Which types of cubic operator raise the lower bound

Example 1: Sc(OH)₃ with its Sc–O6 bond stretched to 2.15 Å (singlet), in the valence orbitals of 6-31G

Sc(OH)₃, trigonal planar at the metal, with its Sc–O6 bond stretched from 1.86 to 2.15 Å. Its nuclei are fixed at these points, in Å:
Sc −0.054 −0.049 0
O2 −0.984 −0.047 1.611
H3 −1.258 0.739 2.088
O4 −0.984 −0.047 −1.611
H5 −1.258 0.739 −2.088
O6 2.096 −0.053 0
H7 2.647 0.733 0
We keep 24 electrons in 21 localized RHF/6-31G valence orbitals, freeze 24 core electrons and leave out everything beyond the span of the intrinsic atomic orbitals (built on a minimal ANO-RCC basis, with no 4p shell on Sc). Filled in Hartree–Fock: 1 = σ(Sc–O2), 2 = σ(Sc–O4), 3 = sp(O2), 4 = p(O2), 5 = σ(O2–H3), 6 = sp(O4), 7 = p(O4), 8 = σ(O4–H5), 9 = sp(O6), 10 = p(O6), 11 = pz(O6), 12 = σ(O6–H7). Empty: 13 = sd(Sc), 14 = dxy(Sc), 15 = dyz(Sc), 16 = d(Sc), 17 = dxz(Sc), 18 = sd′(Sc), 19 = σ*(O2–H3), 20 = σ*(O4–H5), 21 = σ*(O6–H7).

H is the Hamiltonian in these orbitals, defined by its integrals rounded to doubles, and E₀ is its lowest singlet energy, in this finite basis and not the continuum. Energies are in millihartree, measured from the Hartree–Fock energy, rounded to −986.13507 hartree. Hartree–Fock means the solution that our iterations reach, which need not be the lowest. Bounds are proved, rounding errors included, and other numbers are only computed. The bounds are rounded outwards, and the windows between them come from the printed numbers, as do percentages. A solve can stop short of its optimum, usually by under 0.1 millihartree, so two solves of the same program can differ slightly.

A lower bound L comes from a semidefinite program that writes H − L as a sum of squares, plus terms that vanish at this electron number and spin. The P, Q and G conditions supply the squares O†O in which O is a sum of terms a_p a_q (P), of terms a†_p a†_q (Q), or of terms a†_p a_q and a constant (G). The T2′ condition supplies (C + u)†(C + u) + (C + v)(C + v)†, whose three-body parts cancel. Here C is a sum of cubic terms a†_p a_q a_r, and u and v are sums of single annihilators. We use the doublet part of T2′, in which C has spin ½ and is a sum of terms E_pq a_r, where E_pq = a†_p↑ a_q↑ + a†_p↓ a_q↓. The dual program minimizes the energy over one- and two-electron density matrices that give the vanishing terms a zero mean and no allowed square a negative one. No real state need have these relaxed density matrices. A square's mean is a quadratic form in its coefficients, so each condition says that this form's matrix has no negative eigenvalue. To write it, we normal-order the terms with respect to Hartree–Fock, and count distinct products of spin-orbital operators as orthonormal.

An upper bound comes from a trial state, for which we try two or more choices of orbitals and starting point, suggested by a rough solve with T2′, and keep the most promising. Apart from the bound, we compute the state's second-order perturbation correction, from a random sample of its terms if there are too many to sum.

A selected-CI trial state of about 1 million determinants in localized orbitals gives E₀ ≤ −112.2, and second-order perturbation theory would lower its energy by 0.14. P, Q and G give E₀ ≥ −140.0, so the window between the bounds is 27.8 wide.

The whole T2′ matrix has rows for 21³ = 9261 index triples pqr. It gives E₀ ≥ −113.7, a window of 1.5. We now build it up by type, with u and v ranging over all orbitals. We sort the orbitals into classes: d = 14–17 (valence d); f = 1–12 (filled); e = 13, 18–21 (other empty). A pattern such as e†de stands for the terms a†_p a_q a_r with p in e, one of q and r in d and the other in e. Each round tries adding each of several patterns, and keeps the one that gains most per new triple. We stop after 11 rounds, or sooner if we have 94% of the whole matrix's gain or fewer than three candidates.

Before trying a change, we find the lowest and the fifth-lowest eigenvalue of the enlarged T2′ matrix at the present relaxed density matrices, in thousandths. A negative eigenvalue is a violation, and any above −0.05 is shown as 0.

We consider the patterns with a class for every index. A round's candidates are those that hold under 45% of all triples and would add something, counting as one any that would add the same triples. If that makes 20 or more, we cut them down to those that would add at least 10% to our triples, or at least 2% of all triples. If there are more than twelve candidates, we make a quick estimate of the lowest eigenvalue with each, and try the seven with the lowest ratio of that to (new triples)^0.6, and four others at random.

Round 1. We try 11 of the 18 candidates.
pattern | new triples | lowest eigenvalue | fifth
d†ff | 576 | −1.2 | 0
d†fe | 480 | −2.4 | −1.8
f†df | 1152 | −3.4 | −2.1
f†ff | 1728 | −2.4 | −1.7
f†fe | 1440 | −2.7 | −1.5
f†ee | 300 | 0 | 0
e†dd | 80 | 0 | 0
e†df | 480 | −0.6 | 0
e†de | 200 | −2.0 | 0
e†ff | 720 | −1.1 | 0
e†fe | 600 | −2.3 | −1.7
Gains (here and below, from the unrounded bounds), largest first: f†df 1.5, f†fe 0.76, d†fe 0.65, e†fe 0.30, f†ff 0.29, d†ff 0.06, e†de 0.05, e†ff 0.04, f†ee 0.00, e†dd 0.00, e†df 0.00.
We add d†fe, which makes 480 triples and gives E₀ ≥ −139.4, a window of 27.2.

Round 2, with d†fe. We try 11 of the 17 candidates.
pattern | new triples | lowest eigenvalue | fifth
d†dd | 64 | 0 | 0
d†df | 384 | −1.6 | −1.0
d†ff | 576 | −1.2 | 0
f†df | 1152 | −2.7 | −1.8
f†ff | 1728 | −3.5 | −2.5
f†fe | 1440 | −2.8 | −1.6
f†ee | 300 | −1.4 | −0.6
e†de | 200 | −0.3 | −0.1
e†ff | 720 | −2.8 | 0
e†fe | 600 | −2.4 | −1.9
e†ee | 125 | −0.7 | −0.4
Gains, largest first: f†ff 2.1, f†df 1.3, f†fe 1.2, e†fe 1.1, f†ee 0.43, d†df 0.39, e†ff 0.25, d†ff 0.09, e†ee 0.03, e†de 0.02, d†dd 0.00.
We add e†fe, which makes 1080 triples and gives E₀ ≥ −138.2, a window of 26.0.

Round 3, with d†fe and e†fe. We try 11 of the 16 candidates.
pattern | new triples | lowest eigenvalue | fifth
d†df | 384 | −2.1 | −1.3
d†de | 160 | −0.4 | −0.2
d†ff | 576 | −2.9 | −0.2
f†dd | 192 | −2.0 | −1.0
f†df | 1152 | −3.2 | −1.9
f†fe | 1440 | −2.6 | −1.4
f†ee | 300 | −2.1 | −0.8
e†df | 480 | −1.6 | −1.2
e†de | 200 | −0.9 | −0.3
e†ff | 720 | −2.9 | −0.1
e†ee | 125 | −0.4 | −0.3
Gains, largest first: f†df 1.7, d†df 1.6, f†fe 1.5, f†ee 0.84, e†df 0.83, f†dd 0.74, d†ff 0.41, e†ff 0.24, d†de 0.13, e†de 0.08, e†ee 0.05.
We add d†df, which makes 1464 triples and gives E₀ ≥ −136.7, a window of 24.5.

Round 4, with d†fe, e†fe and d†df. We try 11 of the 15 candidates.
pattern | new triples | lowest eigenvalue | fifth
d†de | 160 | −0.4 | −0.3
d†ff | 576 | −3.1 | −0.2
f†dd | 192 | −1.7 | −0.8
f†df | 1152 | −2.8 | −1.8
f†ff | 1728 | −3.6 | −3.1
f†ee | 300 | −5.8 | −1.8
e†dd | 80 | 0 | 0
e†df | 480 | −0.8 | −0.5
e†de | 200 | −0.9 | −0.4
e†ff | 720 | −3.3 | −0.4
e†ee | 125 | −0.9 | −0.6
Gains, largest first: f†ff 6.0, f†ee 2.9, f†df 1.7, f†dd 1.0, e†df 0.72, d†ff 0.63, e†ff 0.31, d†de 0.19, e†de 0.14, e†ee 0.12, e†dd 0.02.
We add f†ee, which makes 1764 triples and gives E₀ ≥ −133.7, a window of 21.5.

Round 5, with d†fe, e†fe, d†df and f†ee. We try 11 of the 14 candidates.
pattern | new triples | lowest eigenvalue | fifth
d†dd | 64 | −0.1 | 0
d†de | 160 | −0.6 | −0.2
d†ff | 576 | −2.2 | −0.2
d†ee | 100 | −0.6 | −0.4
f†dd | 192 | −0.9 | −0.5
f†de | 480 | −1.6 | −1.2
f†ff | 1728 | −3.2 | −2.7
f†fe | 1440 | −2.0 | −1.6
e†de | 200 | −0.6 | −0.2
e†ff | 720 | −2.0 | −0.2
e†ee | 125 | −0.7 | −0.5
Gains, largest first: f†ff 6.3, f†de 3.0, f†fe 1.8, f†dd 0.99, d†ff 0.54, e†ee 0.27, d†de 0.23, e†ff 0.23, e†de 0.15, d†ee 0.10, d†dd 0.08.
We add f†de, which makes 2244 triples and gives E₀ ≥ −130.7, a window of 18.5.

Round 6, with d†fe, e†fe, d†df, f†ee and f†de. We try 11 of the 13 candidates.
pattern | new triples | lowest eigenvalue | fifth
d†de | 160 | −0.9 | −0.3
d†ff | 576 | −2.1 | −0.1
d†ee | 100 | −0.7 | −0.4
f†dd | 192 | −1.8 | −1.0
f†df | 1152 | −1.9 | −1.7
f†ff | 1728 | −4.1 | −2.7
f†fe | 1440 | −2.1 | −1.6
e†dd | 80 | −0.1 | 0
e†de | 200 | −0.6 | −0.3
e†ff | 720 | −2.0 | −0.1
e†ee | 125 | −0.6 | −0.4
Gains, largest first: f†ff 6.2, f†fe 2.6, f†dd 2.5, f†df 1.8, d†ff 0.55, d†de 0.49, e†ee 0.43, e†ff 0.29, e†de 0.22, d†ee 0.13, e†dd 0.04.
We add f†dd, which makes 2436 triples and gives E₀ ≥ −128.2, a window of 16.0.

Round 7, with d†fe, e†fe, d†df, f†ee, f†de and f†dd.
pattern | new triples | lowest eigenvalue | fifth
d†dd | 64 | −0.9 | −0.1
d†de | 160 | −0.7 | −0.2
d†ff | 576 | −1.8 | −0.2
d†ee | 100 | −0.5 | −0.3
f†df | 1152 | −2.0 | −1.6
f†ff | 1728 | −4.0 | −3.3
f†fe | 1440 | −2.1 | −1.7
e†dd | 80 | −0.2 | 0
e†df | 480 | −0.7 | −0.3
e†de | 200 | −0.7 | −0.4
e†ff | 720 | −1.9 | −0.1
e†ee | 125 | −0.6 | −0.4
Gains, largest first: f†ff 5.9, f†fe 2.8, f†df 2.4, e†de 0.60, d†dd 0.58, e†df 0.56, d†de 0.51, e†ee 0.41, d†ff 0.36, e†ff 0.28, d†ee 0.12, e†dd 0.08.
We add d†dd, which makes 2500 triples and gives E₀ ≥ −127.7, a window of 15.5.

Round 8, with d†fe, e†fe, d†df, f†ee, f†de, f†dd and d†dd.
pattern | new triples | lowest eigenvalue | fifth
d†de | 160 | −0.7 | −0.3
d†ff | 576 | −1.6 | −0.2
d†ee | 100 | −0.6 | −0.3
f†df | 1152 | −2.2 | −1.4
f†ff | 1728 | −3.9 | −3.3
f†fe | 1440 | −2.2 | −1.7
e†dd | 80 | −0.2 | 0
e†df | 480 | −0.8 | −0.4
e†de | 200 | −0.8 | −0.5
e†ff | 720 | −1.8 | −0.2
e†ee | 125 | −0.6 | −0.4
Gains, largest first: f†ff 6.4, f†fe 2.8, f†df 2.1, e†de 0.76, e†df 0.54, d†de 0.51, d†ff 0.44, e†ee 0.43, e†ff 0.30, d†ee 0.13, e†dd 0.09.
We add e†de, which makes 2700 triples and gives E₀ ≥ −126.9, a window of 14.7.

Round 9, with d†fe, e†fe, d†df, f†ee, f†de, f†dd, d†dd and e†de.
pattern | new triples | lowest eigenvalue | fifth
d†de | 160 | −0.8 | −0.3
d†ff | 576 | −1.7 | −0.1
d†ee | 100 | −0.6 | −0.3
f†df | 1152 | −2.1 | −1.2
f†ff | 1728 | −3.8 | −3.1
f†fe | 1440 | −2.2 | −1.9
e†dd | 80 | −0.3 | −0.1
e†df | 480 | −0.7 | −0.4
e†ff | 720 | −1.4 | −0.2
e†ee | 125 | −0.6 | −0.3
Gains, largest first: f†ff 6.2, f†fe 2.9, f†df 2.2, d†de 0.54, e†df 0.53, d†ff 0.48, e†ee 0.44, e†ff 0.22, d†ee 0.14, e†dd 0.13.
We add f†ff, which makes 4428 triples and gives E₀ ≥ −120.7, a window of 8.5.

Round 10, with d†fe, e†fe, d†df, f†ee, f†de, f†dd, d†dd, e†de and f†ff.
pattern | new triples | lowest eigenvalue | fifth
d†de | 160 | −1.0 | −0.3
d†ff | 576 | −0.5 | −0.1
d†ee | 100 | −0.6 | −0.2
f†df | 1152 | −1.3 | −1.0
f†fe | 1440 | −1.6 | −1.1
e†dd | 80 | −0.2 | 0
e†df | 480 | −0.9 | −0.4
e†ff | 720 | −1.3 | −0.3
e†ee | 125 | −0.5 | −0.2
Gains, largest first: f†fe 2.5, f†df 2.3, e†df 0.73, d†de 0.67, e†ff 0.44, d†ff 0.36, e†ee 0.30, d†ee 0.18, e†dd 0.12.
We add d†de, which makes 4588 triples and gives E₀ ≥ −120.0, a window of 7.8.

Round 11, with d†fe, e†fe, d†df, f†ee, f†de, f†dd, d†dd, e†de, f†ff and d†de.
pattern | new triples | lowest eigenvalue | fifth
d†ff | 576 | −0.5 | −0.1
d†ee | 100 | −0.4 | −0.2
f†df | 1152 | −1.3 | −0.9
f†fe | 1440 | −1.3 | −1.0
e†dd | 80 | −0.1 | 0
e†df | 480 | −0.9 | −0.3
e†ff | 720 | −1.2 | −0.3
e†ee | 125 | −0.6 | −0.2
Gains, largest first: f†df 2.3, f†fe 2.2, e†df 0.60, e†ff 0.47, e†ee 0.43, d†ff 0.32, d†ee 0.16, e†dd 0.13.
We add e†ee, which makes 4713 triples and gives E₀ ≥ −119.6, a window of 7.4.

So 51% of the triples gain 20.4 of the possible 26.3, or 78%.

Example 2: Cu(OH)₂⁻ (singlet), in the valence orbitals of 6-31G

The definitions and methods carry over from above, with every symbol now referring to this example.

Cu(OH)₂⁻, bent to 120°. Its nuclei are fixed at these points, in Å:
Cu 0.019 0.356 0
O2 −0.112 −0.53 1.55
H3 0.625 −0.917 2.027
O4 −0.112 −0.53 −1.55
H5 0.625 −0.917 −2.027
We keep 26 electrons in 16 localized RHF/6-31G valence orbitals, freeze 22 core electrons and leave out everything beyond the span of the intrinsic atomic orbitals (built on a minimal ANO-RCC basis, with no 4p shell on Cu). Filled in Hartree–Fock: 1 = dxz(Cu), 2 = dyz(Cu), 3 = dxy(Cu), 4 = dx²−y²(Cu), 5 = sd(Cu), 6 = s(O2), 7 = p(O2), 8 = p′(O2), 9 = σ(O2–H3), 10 = s(O4), 11 = p(O4), 12 = p′(O4), 13 = σ(O4–H5). Empty: 14 = s(Cu), 15 = σ*(O2–H3), 16 = σ*(O4–H5).

Energies are in millihartree, measured from the Hartree–Fock energy, rounded to −1789.44723 hartree.

A selected-CI trial state of about 20,000 determinants in localized orbitals gives E₀ ≤ −74.25, and second-order perturbation theory would lower its energy by less than 0.01. P, Q and G give E₀ ≥ −78.12, so the window between the bounds is 3.87 wide.

The whole T2′ matrix has rows for 16³ = 4096 index triples pqr. It gives E₀ ≥ −74.38, a window of 0.13. We now build it up by type, with u and v ranging over all orbitals. We sort the orbitals into classes: d = 1–4 (valence d); f = 5–13 (other filled); e = 14–16 (empty). Each round tries adding each of several patterns, and keeps the one that gains most.

We consider the patterns with a class for every index. If there are more than twelve candidates, we make a quick estimate of the lowest eigenvalue with each, and try the seven with the lowest estimates, and four others at random.

Round 1. We try 11 of the 18 candidates.
pattern | new triples | lowest eigenvalue | fifth
d†dd | 64 | 0 | 0
d†ff | 324 | 0 | 0
d†ee | 36 | 0 | 0
f†dd | 144 | 0 | 0
f†ff | 729 | −0.8 | −0.5
f†fe | 486 | −3.0 | −1.3
f†ee | 81 | −1.0 | −0.1
e†df | 216 | 0 | 0
e†ff | 243 | −2.2 | 0
e†fe | 162 | −2.4 | −0.5
e†ee | 27 | −0.7 | 0
Gains (here and below, from the unrounded bounds), largest first: f†fe 0.89, f†ee 0.43, e†fe 0.28, e†ff 0.20, f†ff 0.07, d†dd 0.00, d†ff 0.00, d†ee 0.00, f†dd 0.00, e†df 0.00, e†ee 0.00.
We add f†fe, which makes 486 triples and gives E₀ ≥ −77.23, a window of 2.98.

Round 2, with f†fe. We try 11 of the 17 candidates.
pattern | new triples | lowest eigenvalue | fifth
d†fe | 216 | −0.2 | −0.1
d†ee | 36 | 0 | 0
f†de | 216 | −0.2 | −0.1
f†ff | 729 | −0.7 | −0.3
f†ee | 81 | −1.0 | −0.3
e†dd | 48 | 0 | 0
e†df | 216 | −0.2 | −0.1
e†de | 72 | −0.1 | 0
e†ff | 243 | −1.4 | −0.5
e†fe | 162 | −0.8 | −0.3
e†ee | 27 | −1.0 | −0.1
Gains, largest first: e†ff 0.69, f†ee 0.50, f†ff 0.39, e†ee 0.28, f†de 0.26, e†df 0.26, e†fe 0.23, d†fe 0.12, e†de 0.06, e†dd 0.02, d†ee 0.00.
We add e†ff, which makes 729 triples and gives E₀ ≥ −76.54, a window of 2.29.

Round 3, with f†fe and e†ff. We try 11 of the 16 candidates.
pattern | new triples | lowest eigenvalue | fifth
d†de | 96 | −0.5 | −0.1
d†ee | 36 | −0.1 | 0
f†dd | 144 | 0 | 0
f†de | 216 | −0.4 | −0.1
f†ff | 729 | −0.5 | −0.2
f†ee | 81 | −0.7 | −0.3
e†dd | 48 | −0.1 | 0
e†df | 216 | −0.4 | −0.1
e†de | 72 | −0.2 | 0
e†fe | 162 | −0.9 | −0.3
e†ee | 27 | −0.9 | −0.5
Gains, largest first: e†ee 0.75, f†ee 0.45, f†ff 0.41, e†df 0.40, d†de 0.37, f†de 0.37, e†fe 0.27, e†de 0.09, e†dd 0.02, d†ee 0.01, f†dd 0.01.
We add e†ee, which makes 756 triples and gives E₀ ≥ −75.80, a window of 1.55.

Round 4, with f†fe, e†ff and e†ee. We try 11 of the 15 candidates.
pattern | new triples | lowest eigenvalue | fifth
d†de | 96 | −0.3 | −0.1
d†ff | 324 | −0.1 | 0
d†fe | 216 | −0.2 | −0.1
d†ee | 36 | 0 | 0
f†df | 648 | −0.2 | 0
f†de | 216 | −0.3 | −0.1
f†ff | 729 | −0.4 | −0.2
f†ee | 81 | −0.7 | −0.2
e†df | 216 | −0.3 | −0.1
e†de | 72 | −0.1 | 0
e†fe | 162 | −1.6 | −0.4
Gains, largest first: f†ee 0.45, f†ff 0.40, e†df 0.29, e†fe 0.27, f†de 0.25, d†fe 0.18, f†df 0.16, d†de 0.12, e†de 0.05, d†ff 0.03, d†ee 0.01.
We add f†ee, which makes 837 triples and gives E₀ ≥ −75.34, a window of 1.09.

Round 5, with f†fe, e†ff, e†ee and f†ee. We try 11 of the 14 candidates.
pattern | new triples | lowest eigenvalue | fifth
d†dd | 64 | −0.1 | 0
d†df | 288 | −0.2 | −0.1
d†de | 96 | −0.3 | −0.1
d†ff | 324 | −0.4 | −0.1
d†fe | 216 | −0.4 | −0.1
d†ee | 36 | −0.4 | −0.1
f†df | 648 | −0.2 | 0
f†de | 216 | −0.3 | −0.1
e†df | 216 | −0.4 | −0.1
e†de | 72 | −0.1 | 0
e†fe | 162 | −0.2 | −0.1
Gains, largest first: e†df 0.36, d†fe 0.30, f†de 0.29, d†ee 0.25, d†ff 0.23, f†df 0.21, d†de 0.19, d†df 0.18, e†fe 0.17, e†de 0.06, d†dd 0.02.
We add e†df, which makes 1053 triples and gives E₀ ≥ −74.99, a window of 0.74.

Round 6, with f†fe, e†ff, e†ee, f†ee and e†df. We try 11 of the 13 candidates.
pattern | new triples | lowest eigenvalue | fifth
d†dd | 64 | 0 | 0
d†df | 288 | −0.1 | 0
d†de | 96 | −0.1 | 0
d†ff | 324 | −0.2 | −0.1
d†fe | 216 | −0.3 | −0.1
d†ee | 36 | −0.2 | 0
f†dd | 144 | 0 | 0
f†df | 648 | −0.1 | 0
f†ff | 729 | −0.2 | −0.1
e†dd | 48 | 0 | 0
e†de | 72 | −0.1 | 0
Gains, largest first: f†ff 0.22, d†fe 0.16, d†ff 0.12, d†ee 0.11, d†df 0.09, f†df 0.07, e†de 0.05, d†de 0.03, d†dd 0.01, f†dd 0.01, e†dd 0.01.
We add f†ff, which makes 1782 triples and gives E₀ ≥ −74.76, a window of 0.51.

Round 7, with f†fe, e†ff, e†ee, f†ee, e†df and f†ff.
pattern | new triples | lowest eigenvalue | fifth
d†dd | 64 | 0 | 0
d†df | 288 | −0.1 | 0
d†de | 96 | −0.1 | 0
d†ff | 324 | −0.1 | 0
d†fe | 216 | −0.2 | −0.1
d†ee | 36 | −0.1 | 0
f†dd | 144 | 0 | 0
f†df | 648 | −0.1 | 0
f†de | 216 | −0.1 | 0
e†dd | 48 | 0 | 0
e†de | 72 | −0.1 | 0
e†fe | 162 | −0.2 | −0.1
Gains, largest first: e†fe 0.18, d†fe 0.14, d†ff 0.08, d†ee 0.08, d†df 0.07, f†df 0.07, f†de 0.05, e†de 0.05, d†de 0.03, d†dd 0.01, f†dd 0.01, e†dd 0.01.
We add e†fe, which makes 1944 triples and gives E₀ ≥ −74.58, a window of 0.33.

So 47% of the triples gain 3.54 of the possible 3.74, or 95%.

Example 3: methyl hydroperoxide with its O2–O3 bond stretched to 1.65 Å, in the valence orbitals of 6-31G

The definitions and methods carry over from above, with every symbol now referring to this example.

Methyl hydroperoxide (CH₄O₂, SMILES COO, with its heavy atoms numbered from the left), with its O2–O3 bond stretched from 1.43 to 1.65 Å. Its nuclei are fixed at these points, in Å:
C −0.147 1.21 0
O2 0.614 0.034 0
O3 −0.41 −1.26 0
H4 −0.774 1.277 −0.894
H5 −0.774 1.277 0.894
H6 0.594 2.007 0
H7 0.205 −2.004 0
We keep 20 electrons in 16 localized RHF/6-31G valence orbitals, freeze 6 core electrons and leave out everything beyond the span of the intrinsic atomic orbitals (built on a minimal ANO-RCC basis). Filled in Hartree–Fock: 1 = σ(C–O2), 2 = σ(C–H4), 3 = σ(C–H5), 4 = σ(C–H6), 5 = sp(O2), 6 = p(O2), 7 = σ(O2–O3), 8 = sp(O3), 9 = p(O3), 10 = σ(O3–H7). Empty: 11 = σ*(C–O2), 12 = σ*(C–H4), 13 = σ*(C–H5), 14 = σ*(C–H6), 15 = σ*(O2–O3), 16 = σ*(O3–H7).

Energies are in millihartree, measured from the Hartree–Fock energy, rounded to −189.70263 hartree.

A selected-CI trial state of about 1.5 million determinants in localized orbitals gives E₀ ≤ −188.8, and second-order perturbation theory would lower its energy by less than 0.01. P, Q and G give E₀ ≥ −229.5, so the window between the bounds is 40.7 wide.

The whole T2′ matrix has rows for 16³ = 4096 index triples pqr. It gives E₀ ≥ −190.1, a window of 1.3. We now build it up by type, with u and v ranging over all orbitals. We sort the orbitals into classes: c = 7, 15 (most correlated, with an occupation in the trial state more than 0.1 from Hartree–Fock's); f = 1–6, 8–10 (other filled); e = 11–14, 16 (other empty). A pattern such as e†ce stands for the terms a†_p a_q a_r with p in e, one of q and r in c and the other in e. Each round tries adding each of several patterns, and keeps the one that gains most per new triple.

We consider the patterns with a class for every index. If there are more than twelve candidates, we make a quick estimate of the lowest eigenvalue with each, and try the seven with the lowest ratio of that to (new triples)^0.6, and four others at random.

Round 1. We try 11 of the 18 candidates.
pattern | new triples | lowest eigenvalue | fifth
c†cc | 8 | 0 | 0
c†ce | 40 | 0 | 0
c†fe | 180 | −3.7 | −0.9
f†cf | 324 | −2.8 | −0.6
f†ff | 729 | −5.2 | −2.2
f†fe | 810 | −7.6 | −5.3
f†ee | 225 | −13.3 | 0
e†cf | 180 | 0 | 0
e†ff | 405 | −11.0 | 0
e†fe | 450 | −6.0 | −4.6
e†ee | 125 | −3.2 | −1.6
Gains (here and below, from the unrounded bounds), largest first: e†ff 7.2, f†ee 6.6, f†fe 6.2, e†fe 4.6, f†ff 0.63, c†fe 0.32, e†ee 0.12, f†cf 0.10, c†cc 0.02, e†cf 0.02, c†ce 0.01.
We add f†ee, which makes 225 triples and gives E₀ ≥ −222.9, a window of 34.1.

Round 2, with f†ee. We try 11 of the 17 candidates.
pattern | new triples | lowest eigenvalue | fifth
c†cc | 8 | −2.8 | 0
c†cf | 72 | −3.1 | 0
c†ce | 40 | −3.8 | −0.4
c†fe | 180 | −4.5 | −2.4
c†ee | 50 | −1.5 | 0
f†cc | 36 | −0.6 | 0
f†ce | 180 | −7.6 | −0.4
f†fe | 810 | −5.6 | −4.0
e†cf | 180 | −1.0 | 0
e†ff | 405 | −4.3 | 0
e†fe | 450 | −7.8 | −5.2
Gains, largest first: e†fe 6.4, f†fe 5.2, f†ce 2.5, e†ff 2.5, c†ce 1.3, c†fe 1.2, c†cf 1.1, c†ee 0.54, e†cf 0.40, c†cc 0.20, f†cc 0.12.
We add c†ce, which makes 265 triples and gives E₀ ≥ −221.6, a window of 32.8.

Round 3, with f†ee and c†ce. We try 11 of the 16 candidates.
pattern | new triples | lowest eigenvalue | fifth
c†cc | 8 | −3.6 | 0
c†cf | 72 | −3.4 | −1.6
c†ff | 162 | −0.4 | −0.1
c†fe | 180 | −5.4 | −2.6
f†cc | 36 | −1.3 | −0.2
f†ce | 180 | −7.7 | −1.7
f†ff | 729 | −7.1 | −4.3
e†cf | 180 | −1.1 | −0.1
e†ff | 405 | −5.6 | −0.9
e†fe | 450 | −8.1 | −5.4
e†ee | 125 | −2.1 | −1.0
Gains, largest first: e†fe 7.2, f†ff 4.4, f†ce 3.7, e†ff 3.0, c†cf 1.9, c†fe 1.2, f†cc 0.81, e†cf 0.55, c†cc 0.47, e†ee 0.40, c†ff 0.21.
We add c†cc, which makes 273 triples and gives E₀ ≥ −221.2, a window of 32.4.

Round 4, with f†ee, c†ce and c†cc. We try 11 of the 15 candidates.
pattern | new triples | lowest eigenvalue | fifth
c†cf | 72 | −3.0 | −1.5
c†ff | 162 | −0.9 | −0.1
c†fe | 180 | −5.5 | −2.1
c†ee | 50 | −1.5 | −0.4
f†cc | 36 | −1.5 | −0.4
f†ce | 180 | −8.3 | −2.3
f†ff | 729 | −7.4 | −4.5
e†cf | 180 | −1.0 | −0.1
e†ff | 405 | −5.9 | −1.0
e†fe | 450 | −8.2 | −5.4
e†ee | 125 | −2.1 | −1.1
Gains, largest first: e†fe 7.3, f†ff 4.6, f†ce 4.5, e†ff 3.3, c†cf 1.8, c†fe 1.3, f†cc 0.92, c†ee 0.77, e†cf 0.54, e†ee 0.51, c†ff 0.26.
We add f†cc, which makes 309 triples and gives E₀ ≥ −220.2, a window of 31.4.

Round 5, with f†ee, c†ce, c†cc and f†cc. We try 11 of the 14 candidates.
pattern | new triples | lowest eigenvalue | fifth
c†cf | 72 | −3.2 | −1.6
c†ff | 162 | −0.5 | −0.1
c†fe | 180 | −5.8 | −2.0
f†cf | 324 | −4.8 | −1.8
f†ce | 180 | −8.4 | −2.4
e†cc | 20 | −0.6 | 0
e†cf | 180 | −1.7 | −0.3
e†ce | 100 | −2.7 | −0.9
e†ff | 405 | −6.1 | −2.0
e†fe | 450 | −8.6 | −5.4
e†ee | 125 | −2.2 | −0.9
Gains, largest first: e†fe 7.7, f†ce 6.2, e†ff 3.5, c†cf 1.9, c†fe 1.3, f†cf 1.2, e†cf 0.64, e†ce 0.53, e†ee 0.53, c†ff 0.23, e†cc 0.13.
We add f†ce, which makes 489 triples and gives E₀ ≥ −214.0, a window of 25.2.

Round 6, with f†ee, c†ce, c†cc, f†cc and f†ce. We try 11 of the 13 candidates.
pattern | new triples | lowest eigenvalue | fifth
c†cf | 72 | −2.8 | −1.4
c†fe | 180 | −4.6 | −2.4
f†cf | 324 | −6.2 | −2.4
f†ff | 729 | −6.8 | −4.2
f†fe | 810 | −6.0 | −4.2
e†cc | 20 | −1.9 | −0.1
e†cf | 180 | −0.3 | −0.1
e†ce | 100 | −3.9 | −1.4
e†ff | 405 | −6.5 | −2.6
e†fe | 450 | −7.5 | −4.8
e†ee | 125 | −2.1 | −1.2
Gains, largest first: e†fe 5.9, f†fe 5.7, e†ff 4.1, f†ff 3.3, c†cf 1.8, f†cf 1.6, c†fe 1.1, e†ee 0.63, e†ce 0.52, e†cf 0.33, e†cc 0.17.
We add c†cf, which makes 561 triples and gives E₀ ≥ −212.2, a window of 23.4.

Round 7, with f†ee, c†ce, c†cc, f†cc, f†ce and c†cf.
pattern | new triples | lowest eigenvalue | fifth
c†ff | 162 | −0.9 | −0.3
c†fe | 180 | −4.0 | −2.0
c†ee | 50 | −1.4 | −0.5
f†cf | 324 | −3.5 | −2.2
f†ff | 729 | −5.3 | −3.3
f†fe | 810 | −6.2 | −4.2
e†cc | 20 | −1.0 | −0.1
e†cf | 180 | −2.7 | −0.2
e†ce | 100 | −3.4 | −1.5
e†ff | 405 | −5.9 | −1.9
e†fe | 450 | −7.0 | −4.6
e†ee | 125 | −3.7 | −2.3
Gains, largest first: f†fe 6.9, e†fe 6.0, e†ff 5.0, f†ff 3.0, f†cf 1.5, c†ee 1.2, e†ee 1.2, c†fe 1.1, e†ce 0.65, c†ff 0.58, e†cf 0.30, e†cc 0.14.
We add c†ee, which makes 611 triples and gives E₀ ≥ −211.1, a window of 22.3.

Round 8, with f†ee, c†ce, c†cc, f†cc, f†ce, c†cf and c†ee.
pattern | new triples | lowest eigenvalue | fifth
c†ff | 162 | −1.0 | −0.2
c†fe | 180 | −3.8 | −2.0
f†cf | 324 | −3.6 | −2.2
f†ff | 729 | −5.0 | −3.1
f†fe | 810 | −6.0 | −4.1
e†cc | 20 | −1.1 | 0
e†cf | 180 | −3.1 | −0.1
e†ce | 100 | −3.8 | −1.6
e†ff | 405 | −6.2 | −2.4
e†fe | 450 | −7.3 | −4.8
e†ee | 125 | −4.0 | −2.5
Gains, largest first: f†fe 7.0, e†fe 5.8, e†ff 5.3, f†ff 2.9, f†cf 1.6, e†ee 1.3, c†fe 1.1, e†ce 0.75, c†ff 0.48, e†cf 0.40, e†cc 0.15.
We add e†ff, which makes 1016 triples and gives E₀ ≥ −205.8, a window of 17.0.

Round 9, with f†ee, c†ce, c†cc, f†cc, f†ce, c†cf, c†ee and e†ff.
pattern | new triples | lowest eigenvalue | fifth
c†ff | 162 | −1.5 | −0.5
c†fe | 180 | −3.1 | −1.6
f†cf | 324 | −3.3 | −2.0
f†ff | 729 | −4.7 | −3.6
f†fe | 810 | −7.3 | −5.0
e†cc | 20 | −0.7 | −0.1
e†cf | 180 | −2.1 | −0.5
e†ce | 100 | −1.4 | −0.8
e†fe | 450 | −6.4 | −5.2
e†ee | 125 | −5.8 | −4.0
Gains, largest first: f†fe 7.1, e†fe 5.4, f†ff 4.5, e†ee 3.1, f†cf 1.7, c†ff 1.3, e†cf 1.1, c†fe 1.0, e†ce 0.50, e†cc 0.32.
We add e†ee, which makes 1141 triples and gives E₀ ≥ −202.7, a window of 13.9.

Round 10, with f†ee, c†ce, c†cc, f†cc, f†ce, c†cf, c†ee, e†ff and e†ee.
pattern | new triples | lowest eigenvalue | fifth
c†ff | 162 | −1.5 | −0.4
c†fe | 180 | −2.5 | −1.2
f†cf | 324 | −2.4 | −1.4
f†ff | 729 | −2.2 | −1.6
f†fe | 810 | −5.0 | −3.8
e†cc | 20 | −0.8 | −0.1
e†cf | 180 | −1.8 | −0.4
e†ce | 100 | −0.7 | −0.4
e†fe | 450 | −3.6 | −1.2
Gains, largest first: f†fe 6.5, e†fe 3.2, f†ff 3.1, f†cf 1.6, c†ff 1.3, e†cf 1.0, c†fe 0.95, e†ce 0.41, e†cc 0.28.
We add e†cc, which makes 1161 triples and gives E₀ ≥ −202.5, a window of 13.7.

Round 11, with f†ee, c†ce, c†cc, f†cc, f†ce, c†cf, c†ee, e†ff, e†ee and e†cc.
pattern | new triples | lowest eigenvalue | fifth
c†ff | 162 | −1.6 | −0.4
c†fe | 180 | −2.6 | −1.1
f†cf | 324 | −2.5 | −1.6
f†ff | 729 | −2.2 | −1.6
f†fe | 810 | −4.9 | −3.8
e†cf | 180 | −1.7 | −0.4
e†ce | 100 | −0.8 | −0.4
e†fe | 450 | −3.6 | −1.2
Gains, largest first: f†fe 6.6, e†fe 3.2, f†ff 3.1, f†cf 1.7, c†ff 1.3, e†cf 1.1, c†fe 0.90, e†ce 0.42.
We add f†fe, which makes 1971 triples and gives E₀ ≥ −195.9, a window of 7.1.

So 48% of the triples gain 33.6 of the possible 39.4, or 85%.

Example 4: methyl hydroperoxide with its C–O2–O3 angle at 80°, in the valence orbitals of 6-31G

The definitions and methods carry over from above, with every symbol now referring to this example.

Methyl hydroperoxide (CH₄O₂, SMILES COO, with its heavy atoms numbered from the left), with its C–O2–O3 angle set to 80°. Its nuclei are fixed at these points, in Å:
C −0.265 0.925 0
O2 0.762 −0.027 0
O3 −0.378 −0.891 0
H4 −0.889 0.836 −0.894
H5 −0.889 0.836 0.894
H6 0.257 1.881 0
H7 0.032 −1.765 0
We keep 20 electrons in 16 localized RHF/6-31G valence orbitals, freeze 6 core electrons and leave out everything beyond the span of the intrinsic atomic orbitals (built on a minimal ANO-RCC basis). Filled in Hartree–Fock: 1 = σ(C–O2), 2 = σ(C–H4), 3 = σ(C–H5), 4 = σ(C–H6), 5 = sp(O2), 6 = p(O2), 7 = σ(O2–O3), 8 = sp(O3), 9 = p(O3), 10 = σ(O3–H7). Empty: 11 = σ*(C–O2), 12 = σ*(C–H4), 13 = σ*(C–H5), 14 = σ*(C–H6), 15 = σ*(O2–O3), 16 = σ*(O3–H7).

Energies are in millihartree, measured from the Hartree–Fock energy, rounded to −189.66031 hartree.

A selected-CI trial state of about 1 million determinants in localized orbitals gives E₀ ≤ −173.7, and second-order perturbation theory would lower its energy by 0.01. P, Q and G give E₀ ≥ −214.0, so the window between the bounds is 40.3 wide.

The whole T2′ matrix has rows for 16³ = 4096 index triples pqr. It gives E₀ ≥ −175.0, a window of 1.3. We now build it up by type, with u and v ranging over all orbitals. We sort the orbitals into classes: n = 5, 6, 8, 9 (filled, on one atom); f = 1–4, 7, 10 (other filled); e = 11–16 (empty). A pattern such as e†ne stands for the terms a†_p a_q a_r with p in e, one of q and r in n and the other in e, and ∗ is any orbital. Each round tries adding each of several patterns, and keeps the one that gains most.

We consider the patterns with at most one ∗. If there are more than twelve candidates, we make a quick estimate of the lowest eigenvalue with each, and try the seven with the lowest estimates, and four others at random.

Round 1. We try 11 of the 33 candidates.
pattern | new triples | lowest eigenvalue | fifth
n†nn | 64 | 0 | 0
f†f∗ | 936 | −7.1 | −5.8
f†ee | 216 | −13.9 | −2.9
f†e∗ | 936 | −14.5 | −7.4
e†ff | 216 | −10.1 | 0
e†fe | 432 | −6.5 | −5.2
e†f∗ | 936 | −13.1 | −6.6
e†e∗ | 936 | −7.6 | −6.3
∗†ff | 576 | −10.4 | −5.1
∗†fe | 1152 | −7.6 | −6.7
∗†ee | 576 | −15.7 | −7.3
Gains (here and below, from the unrounded bounds), largest first: ∗†ee 18.2, e†f∗ 16.9, f†e∗ 16.0, ∗†fe 10.1, e†e∗ 9.3, f†ee 9.2, f†f∗ 6.6, e†fe 6.3, ∗†ff 6.2, e†ff 5.6, n†nn 0.03.
We add ∗†ee, which makes 576 triples and gives E₀ ≥ −195.8, a window of 22.1.

Round 2, with ∗†ee. We try 11 of the 29 candidates.
pattern | new triples | lowest eigenvalue | fifth
n†ne | 192 | −1.3 | −0.9
n†f∗ | 624 | −4.7 | −2.7
f†nn | 96 | −0.2 | −0.1
f†f∗ | 936 | −9.0 | −7.4
f†e∗ | 720 | −8.0 | −5.9
e†n∗ | 672 | −2.1 | −1.1
e†fe | 432 | −8.6 | −6.2
e†f∗ | 936 | −8.8 | −7.9
e†e∗ | 720 | −9.5 | −6.9
∗†ff | 576 | −7.8 | −5.7
∗†fe | 1152 | −10.9 | −8.0
Gains, largest first: ∗†fe 13.3, e†f∗ 11.2, f†e∗ 10.5, f†f∗ 10.0, e†e∗ 8.8, e†fe 7.5, ∗†ff 5.2, n†f∗ 2.6, e†n∗ 1.3, n†ne 0.81, f†nn 0.07.
We add ∗†fe, which makes 1728 triples and gives E₀ ≥ −182.5, a window of 8.8.

Round 3, with ∗†ee and ∗†fe. We try 11 of the 21 candidates.
pattern | new triples | lowest eigenvalue | fifth
n†n∗ | 448 | −2.1 | −1.2
n†ff | 144 | −0.6 | −0.4
n†f∗ | 336 | −2.0 | −0.8
f†nf | 288 | −0.7 | −0.2
f†n∗ | 672 | −1.1 | −0.8
f†f∗ | 504 | −2.4 | −0.8
e†f∗ | 504 | −3.2 | −1.1
∗†nn | 256 | −0.6 | −0.3
∗†nf | 768 | −2.2 | −1.1
∗†ne | 768 | −2.1 | −1.2
∗†ff | 576 | −2.1 | −1.1
Gains, largest first: e†f∗ 3.5, ∗†ne 3.0, ∗†ff 2.6, n†n∗ 2.3, f†n∗ 2.2, ∗†nf 2.2, f†f∗ 2.0, n†f∗ 1.2, ∗†nn 0.72, f†nf 0.62, n†ff 0.42.
We add e†f∗, which makes 2232 triples and gives E₀ ≥ −179.0, a window of 5.3.

Round 4, with ∗†ee, ∗†fe and e†f∗. We try 11 of the 19 candidates.
pattern | new triples | lowest eigenvalue | fifth
n†nf | 192 | −0.4 | −0.3
n†ne | 192 | −1.0 | −0.6
n†n∗ | 448 | −1.2 | −0.8
n†ff | 144 | −0.4 | −0.2
f†nn | 96 | −0.1 | 0
f†n∗ | 672 | −0.8 | −0.6
f†f∗ | 504 | −0.6 | −0.3
e†nn | 96 | −1.2 | −0.2
e†n∗ | 384 | −1.3 | −0.2
∗†nn | 256 | −1.2 | −0.4
∗†ne | 768 | −1.2 | −0.9
Gains, largest first: ∗†ne 2.2, n†n∗ 1.9, e†n∗ 1.5, ∗†nn 1.4, n†ne 1.3, f†n∗ 1.3, e†nn 1.2, f†f∗ 0.74, n†nf 0.45, n†ff 0.25, f†nn 0.17.
We add ∗†ne, which makes 3000 triples and gives E₀ ≥ −176.8, a window of 3.1.

So 73% of the triples gain 37.2 of the possible 39.0, or 95%.